Bounds on the magnetization curve of the spin-1/2 Heisenberg antiferromagnet on the simple cubic lattice

Spins 1/2 sit on the infinite simple cubic lattice. Its 3D cell has one site (A), and A(1,0,0) is A shifted by (1,0,0) cells. Each cell's three bonds are equivalent, with J = 1: A–A(1,0,0), A–A(0,1,0), A–A(0,0,1).
H = Σ J Sᵢ·Sⱼ − h Σ Sᶻᵢ counts each bond once, with ħ = 1. Bound the ground-state energy per site e at every h ≥ 0, and the field h* at which all spins become polarized.

Decimal bounds and ranges are rounded outwards (lower ends down, upper ends up). Gaps come from the rounded bounds.

Let c be the mean of ⟨S·S⟩ over the bonds, and m that of ⟨Sᶻ⟩. Then e = 3c − hm. A piece with total spin T has Tᶻ ≤ T, so any rising line under its levels, plotted against T, is an operator inequality in Tᶻ. Averaged over the piece's symmetry copies, it holds for these means in any state. S₁, S₂, … are a piece's spins as listed, and a sum of spins shares its letter with its quantum number.

The bond A–A(1,0,0) has levels −3/4, 1/4 at T = 0, 1, so c ≥ max[−3/4, 2m − 3/4].
(a) On the six-arm star {A, A(1,0,0), A(−1,0,0), A(0,1,0), A(0,−1,0), A(0,0,1), A(0,0,−1)}, K = S₂+…+S₇ and T = S₁+K give S₁·K = (1/2)T(T+1) − (1/2)K(K+1) − 3/8. Its lowest level for each T is −1, −3/2, −2, 3/2 at T = 1/2, 3/2, 5/2, 7/2, and Tᶻ averages to 7m. So
  6c ≥ max[−2, (49/2)m − 43/4].
(b) On the square {A, A(1,1,0), A(1,0,0), A(0,1,0)} (opposite corners first), K = S₁+S₂, L = S₃+S₄ and T = K+L give K·L = (1/2)T(T+1) − (1/2)L(L+1) − (1/2)K(K+1). Its lowest level for each T is −2, −1, 1 at T = 0, 1, 2, and Tᶻ averages to 4m. So
  4c ≥ max[−2, 4m − 2, 8m − 3].

Minimizing e under these, with c ≤ 1/4 and |m| ≤ 1/2, gives a broken line:
h | optimal c | optimal m | e ≥
0 to 3 | −1/3 | 1/6 | −1 − (1/6)h
3 to 6 | −1/4 | 1/4 | −3/4 − (1/4)h
above 6 | 1/4 | 1/2 | 3/4 − (1/2)h
As e is concave in h, and its slope is at least −1/2, only the corners need proof, each by a positive combination of the inequalities:
  h = 0: e = 3c ≥ −1
  h = 3: e = 3(c − m) ≥ −3/2
  h = 6: e = 3(c − 2m) ≥ −9/4

Trial states give upper bounds. In the cone state the spins have an azimuth advancing by 180°, 180° and 180° per cell along the axes, and one polar angle θ. So e ≤ −(3/4) sin²θ + (3/4) cos²θ − (1/2)h cos θ, which is least at cos θ = (1/6)h, up to 1.
State 1 has all spins up: c = 1/4 and m = 1/2, so e ≤ 3/4 − (1/2)h.

The pieces are added one at a time below. Gaps are relative to 0.750, the size of the trial energy at h = 0. The last column is what the inequalities allow once e is at most the trial energy, before that is rounded.
h | e ≥ from bonds | with (a) | with (b) | e ≤ | gap | m over its saturated value
0 | −2.250 | −1.000 | −1.000 | −0.750 (cone) | 33% | ≤ 0.50
1 | −2.250 | −1.209 | −1.167 | −0.791 (cone) | 50% | ≤ 0.59
2 | −2.250 | −1.417 | −1.334 | −0.916 (cone) | 56% | ≤ 0.67
3 | −2.250 | −1.625 | −1.500 | −1.125 (cone) | 50% | 0.08 to 0.75
4 | −2.250 | −1.834 | −1.750 | −1.416 (cone) | 45% | 0.20 to 0.84
5 | −2.250 | −2.042 | −2.000 | −1.791 (cone) | 28% | 0.31 to 0.92

Above h = 6 the lower bound equals the polarized state's energy, so h* ≤ 6. The cone is lower than that state up to h = 6. So h* = 6 exactly.